A moment hierarchy for Mn₁₆ as a truncated tetrahedron with capped hexagons

Sites 1, 2, 3, 4, 6, 7, 8, 9, 11, 12, 14, 16 are Mn³⁺ (s = 2); sites 5, 10, 13, 15 are Mn⁴⁺ (s = 3/2). H = Σ J Sᵢ·Sⱼ over 42 bonds (model values, cm⁻¹):
J = 40 on the path 12–13–…–16, 1–5, 1–13, 2–10, 2–13, 3–5, 3–10, 4–5, 4–10, 5–6, 5–7, 5–8, 6–13, 7–15, 8–15, 9–10, 9–15, 10–11, 10–12, 11–15, 13–16
J = 4 on 1–2, 1–3, 1–6, 2–3, 2–12, 3–4, 4–8, 4–9, 6–7, 6–14, 7–8, 7–14, 8–9, 9–11, 11–12, 11–16, 12–16, 14–16
It has 6.2×10¹⁰ states and 24 site symmetries. Enclose its ground-state energy E₀.

Bounds, including those in the coupled state's steps, are rounded outwards (lower ones down, upper ones up). Gaps and percentages come from the printed bounds.

Luttinger–Tisza. As a matrix, J + diag(μ) ⪰ 0 for μ = 51.3 on {1,2,3,4,6,7,8,9,11,12,14,16} and 303.6 on {5,10,13,15}. Then H + ½Σ μSᵢ² is a sum of squares, and E₀ ≥ −½Σ μ s(s+1) = −½(12×51.3×6 + 4×303.6×3.75) ≥ −4123.8. With s² instead, unentangled states have ⟨H⟩ ≥ −2597.4.

Or split H into solvable pieces and their symmetry images, and add up the minima. S(A) sums the spins on the sites A:
  34 S₅·S(1,3,4,6,7,8) ≥ −34×(3/2)×(12 + 1) = −663 [4 images]
  2 S(1,2,13)² ≥ 2×(1/2)×(3/2) = 1.5 [12 images]
  S(1,5,6)² ≥ (1/2)×(3/2) = 0.75 [12 images]
Pairs in several pieces get their full J: 34 + 4 + 2 = 40 on 1–5; 2×2 = 4 on 1–6 (and pairs equivalent by symmetry). Subtract the squares' s(s+1) terms, 36×3.75 + 72×6 = 567. So E₀ ≥ −4×663 + 12×1.5 + 12×0.75 − 567 = −3192. Luttinger–Tisza's optimum would make 34 S₅·S(1,3,4,6,7,8) ≈ −968, below its minimum.

From above, couple spins of sizes a and b to c (a ⊗ b → c), step by step. In a coupled state Sᵢ acts as gᵢS(A) (projection theorem), with g = 1 at first. Joining A to B adds the energy K times the product S(A)·S(B), where K = Σ J gᵢgⱼ over the bonds between them:
  Align S(1,6) to 4: g = 1/2, inner bonds 4×4 = 16.
  Align S(2,3,4,12) to 8: g = 1/4, inner bonds 3×4×4 = 48.
  Align S(5,13) to 3: g = 1/2.
  Align S(7,8,9,11,14,16) to 12: g = 1/6, inner bonds 6×4×4 = 96.
  S(7,8,9,11,14,16) with S₁₅, 12 ⊗ 3/2 → 21/2: product (120.75 − 156 − 3.75)/2 = −19.5, K = 6×40×(1/6) = 40, energy −780; g scales by (156 − 19.5)/120.75 = 26/23 and −3/23.
  S(2,3,4,12) with S(7,8,9,11,14,15,16), 8 ⊗ 21/2 → 37/2: product (360.75 − 72 − 120.75)/2 = 84, K = 4×4×(13/69)×(1/4) = 52/69, energy 1456/23; g scales by (72 + 84)/360.75 = 16/37 and 21/37.
  S(2,3,4,7,8,9,11,12,14,15,16) with S₁₀, 37/2 ⊗ 3/2 → 17: product (306 − 360.75 − 3.75)/2 = −29.25, K = 4×40×(4/37) + 2×40×(91/851) = 22000/851, energy < −756.16; g scales by (360.75 − 29.25)/306 = 13/12 and −1/12.
  S(1,6) with S(2,3,4,7…12,14,15,16), 4 ⊗ 17 → 21: product (462 − 20 − 306)/2 = 68, K = 2×4×(13/111)×(1/2) + 2×4×(1183/10212)×(1/2) = 793/851, energy 53924/851; g scales by (20 + 68)/462 = 4/21 and 17/21.
  S(1,2,3,4,6…12,14,15,16) with S(5,13), 21 ⊗ 3 → 18: product (342 − 462 − 12)/2 = −66, K = 4×40×(2/21)×(1/2) + 4×40×(221/2331)×(1/2) + 4×40×(2873/30636)×(1/2) > 22.7060, energy < −1498.59.
So E₀ ≤ 16 + 48 + 96 − 780 + 1456/23 − 756.16 + 53924/851 − 1498.59 < −2748.0, with S = 18.

Matrix-product states of spin 18 keeping 10, 30 and 100 multiplets (3 s) certify E₀ ≤ −2815.3, −2817.86 and −2817.88. From below, minimize ⟨H⟩ over moments that obey ⟨O†O⟩ ≥ 0 for O in a growing span of operators, and two commutator conditions that any ground state meets. Quadratics are Sᵢ·Sⱼ, Sᵢ×Sⱼ and the symmetric traceless tensors SᵢᵃSⱼᵇ (also with i = j). Gaps are relative to the best trial energy, −2817.88:
  the identity and the 16 spins, which is Luttinger–Tisza with the best μ (9 moments, <0.1 s): E₀ ≥ −4121.7, gap 46%
  + quadratics on the 42 bonds (149 moments, 0.1 s): E₀ ≥ −2838.4, gap 0.73%
  + quadratics on 96 pairs within distance 2 (350 moments, 0.6 s): E₀ ≥ −2819.7, gap 0.065%
  + quadratics on all 120 pairs (357 moments, 0.9 s): E₀ ≥ −2819.0, gap 0.040%
  + ⟨[H, Sᵢ·Sⱼ×Sₖ]⟩ = 0 (357 moments, 0.7 s): E₀ ≥ −2818.87, gap 0.035%
  + ⟨[O†, [H, O]]⟩ ≥ 0 (357 moments, 3 s): E₀ ≥ −2818.70, gap 0.029%
  + Sᵢ(Sⱼ·Sₖ) and Sᵢ·Sⱼ×Sₖ on connected sites (4109 moments, 45 s): E₀ ≥ −2817.91, gap 0.0011%
So −176.120 ≤ E₀/16 ≤ −176.117. Entanglement gains at least −2597.4 + 2817.88 = 220.48 cm⁻¹, and the enclosure's width, 0.03, is 0.014% of that.

The quadratics gain 1302.7 in reaching −2819.0. That bound falls to −2924.4 (8% of the gain lost) without Sᵢ·Sⱼ, falls to −3536.9 (55% of the gain lost) without Sᵢ×Sⱼ and barely changes without the tensors.

Uncertified mean ⟨Sᵢ·Sⱼ⟩ in the last relaxation (trial state in brackets), for 108 of the 120 pairs:
  distance 1: 3.93 (3.93) on 12 pairs like 1–2, −3.23 (−3.23) on 24 pairs like 1–5, 4.00 (4.00) on 6 pairs like 1–6
  distance 2: 3.94 (3.94) on 24 pairs like 1–4, 3.94 (3.94) on 12 pairs like 1–8, −2.77 (−2.77) on 12 pairs like 1–10, 2.06 (2.06) on 6 pairs like 5–10
  distance 3: 3.87 (3.87) on 12 pairs like 1–9
The pieces' gap of 13% arises as the trial state's unrounded correlations give 34 S₅·S(1,3,4,6,7,8) ≈ −659.3 against −663, 2 S(1,2,13)² ≈ 21 against 1.5 and S(1,5,6)² ≈ 11 against 0.75.

With ⟨H⟩ at most the trial energy, quadratics and commutators certify that in any ground state ⟨Sᵢ·Sⱼ⟩, averaged over the 6 pairs like 1–6, is in [3.99, 4], out of [−6, 4]. Likewise 341.4 ≤ S(S+1) ≤ 342.3, so the total spin is 18.